Ising model on the Kekulé-distorted honeycomb lattice, with J₁, J₂, J₄ and J₅

The infinite Kekulé-distorted honeycomb lattice has sites (0,−2), (2,−2), (−2,0), (2,0), (−2,2), (0,2), repeated with periods (7,0) and (0,7), with metric R² = x² + xy + y². Each site has a spin σ = ±1, and H = Σ J σᵢσⱼ, counting each pair once, with couplings labelled by symmetry class.

class | R² | example | pairs per site
1 | 4 | (2,0) to (0,2) | 1
2 | 9 | (2,0) to (5,0) | 1/2
4 | 16 | (−2,0) to (2,0) | 1/2
5 | 19 | (5,0) to (0,2) | 2

Bound the ground-state energy per site, E₀, for (J₁, J₂, J₄, J₅) = (−20, −14, 13, 18), (−4, 2, 3, 3), (−3, −1, −1, 1) and (12, 13, −12, −1).

With spatial averages C = ⟨σᵢσⱼ⟩, the energy per site is E = J₁C₁ + (1/2)J₂C₂ + (1/2)J₄C₄ + 2J₅C₅. An inequality that holds in every state of a small cluster can be averaged over all the cluster's symmetry images. That makes it a linear constraint on these moments in any configuration, periodic or not. Below, a, b, c, … are the values on a cluster's sites, in order, and brackets give the classes of their pairs. Each step adds a constraint that the last optimum violates, and minimizes E again. The steps were picked from a wider search, with the final certificate known.

For (−20, −14, 13, 18), E = −20C₁ − 7C₂ + (13/2)C₄ + 36C₅. Term by term, E ≥ −139/2 at the moments (C₁, C₂, C₄, C₅) = (1, 1, −1, −1).
On the equilateral triangle a (5,0), b (0,2), c (2,5) [all pairs in class 5], ⟨(a+b+c)²⟩ = 3 + 6C₅ ≥ 1, as the sum is odd, so L₁ = 1 + 3C₅ ≥ 0. It was −2 at the last optimum; now linear programming gives E ≥ −91/2 at (1, 1, −1, −1/3).
On the triangle a (2,0), b (5,0), c (0,2) [ac in class 1; ab in 2; bc in 5], (b+c−a)² ≥ 1 gives L₂ = 1 − C₁ − C₂ + C₅ ≥ 0. It was −4/3; now E ≥ −217/6 at (1, −1/3, −1, −1/3).
On a (−2,0), b (−2,2), c (0,2), d (2,0) [ab, bc, cd in 1; da in 4], one of a = b, b = c, c = d, d ≠ a must fail. Their failure rates obey 3(1 − C₁)/2 + (1 + C₄)/2 ≥ 1, or L₃ = 2 − 3C₁ + C₄ ≥ 0. It was −2; now E ≥ −55/2 at (1/3, 1/3, −1, −1/3).
The certificate is E + 55/2 = (29/3)L₁ + 7L₂ + (13/3)L₃ + (13/6)(1 + C₄), in which no term is negative. From above, a search of periodic cells suggests σ = −1 only where 2x + y ≡ 2, 3, 4, 5 mod 14 (12-site cell). Per cell 4 of 12, 2 of 6, 6 of 6 and 16 of 24 pairs are antiparallel, which matches the optimum, so E₀ = −55/2.
Relative to the ordering energy (a uniformly random configuration’s energy minus this one’s), 55/2, the gap went 153%, 65%, 32%, 0, and dropping one constraint reopens it to 70% (L₁), 18% (L₂) or 32% (L₃). For general couplings the multipliers are (J₂ + 4J₅)/6 on L₁, −J₂/2 on L₂, (J₂ − 2J₁)/6 on L₃ and (2J₁ − J₂ + 3J₄)/6 on (1 + C₄). Varying J₅ alone, the proof holds for J₅ ≥ 7/2.

For (−4, 2, 3, 3), E = −4C₁ + C₂ + (3/2)C₄ + 6C₅. With L₁ to L₃, E ≥ −35/6 at (1/3, −1, −1, −1/3).
The certificate is E + 35/6 = 2L₁ + (4/3)L₃ + (1 + C₂) + (1/6)(1 + C₄). Take σ = −1 only where x − y ≡ 3, 5 mod 7 (6-site cell). Per cell 2 of 6, 3 of 3, 3 of 3 and 8 of 12 pairs are antiparallel, which matches the optimum, so E₀ = −35/6.
Relative to the ordering energy, 35/6, dropping one constraint reopens the gap to 69% (L₁) or 46% (L₃). As C₁ = 1/3 − (1/3)L₃ + (1/3)(1 + C₄), any configuration within ε of E₀ has 1/3 − (1/4)ε ≤ C₁ ≤ 1/3 + 2ε.

For (−3, −1, −1, 1), E = −3C₁ − (1/2)C₂ − (1/2)C₄ + 2C₅. With L₁ to L₃, E ≥ −4 at (1, −1/3, 1, −1/3).
The certificate is E + 4 = (1/2)L₁ + (1/2)L₂ + (5/2)(1 − C₁) + (1/2)(1 − C₄). Take σ = −1 only where y ≡ 0 mod 2 (12-site cell). Per cell 0 of 12, 4 of 6, 0 of 6 and 16 of 24 pairs are antiparallel, which matches the optimum, so E₀ = −4.
Relative to the ordering energy, 4, dropping one constraint reopens the gap to 25% (L₁) or 17% (L₂). The simpler choice of σ = +1 everywhere has moments (1, 1, 1, 1), so the certificate's nonzero term is L₁ = 4, and it lies (1/2)·4 = 2 above the lower bound.

For (12, 13, −12, −1), E = 12C₁ + (13/2)C₂ − 6C₄ − 2C₅. With L₁ to L₃, E ≥ −53/2 at (−1, −1, 1, 1).
On a (−2,0), b (2,0), c (0,2), d (−2,2) [bc, cd, da in 1; ab in 4], one of a = b, b ≠ c, c ≠ d, d ≠ a must fail. Their failure rates obey (1 − C₄)/2 + 3(1 + C₁)/2 ≥ 1, or L₄ = 2 + 3C₁ − C₄ ≥ 0. It was −2; now E ≥ −37/2 at (−1/3, −1, 1, 1).
On the sites of L₂, (a+b−c)² ≥ 1 gives L₅ = 1 − C₁ + C₂ − C₅ ≥ 0. It was −2/3; now E ≥ −103/6 at (−1/3, −1, 1, 1/3).
The certificate is E + 103/6 = (14/3)L₄ + 2L₅ + (9/2)(1 + C₂) + (4/3)(1 − C₄). Take σ = −1 only at (5,−5), (7,−5), (−5,−2), (0,−2), (−2,0), (2,0), (0,2), (5,2), (−5,5), (7,5), (−2,7), (2,7), with periods (14,0), (0,14) (24-site cell). Per cell 16 of 24, 12 of 12, 0 of 12 and 16 of 48 pairs are antiparallel, which matches the optimum, so E₀ = −103/6.
Relative to the ordering energy, 103/6, the gap went 54%, 7.8%, 0, and dropping one constraint reopens it to 54% (L₄) or 7.8% (L₅). For general couplings the multipliers are (J₁ − 2J₅)/3 on L₄, −2J₅ on L₅, (J₂ + 4J₅)/2 on (1 + C₂) and (4J₅ − 2J₁ − 3J₄)/6 on (1 − C₄). Varying J₂ alone, the proof holds for J₂ ≥ 4.

The searches whose results were kept took 0.4 s.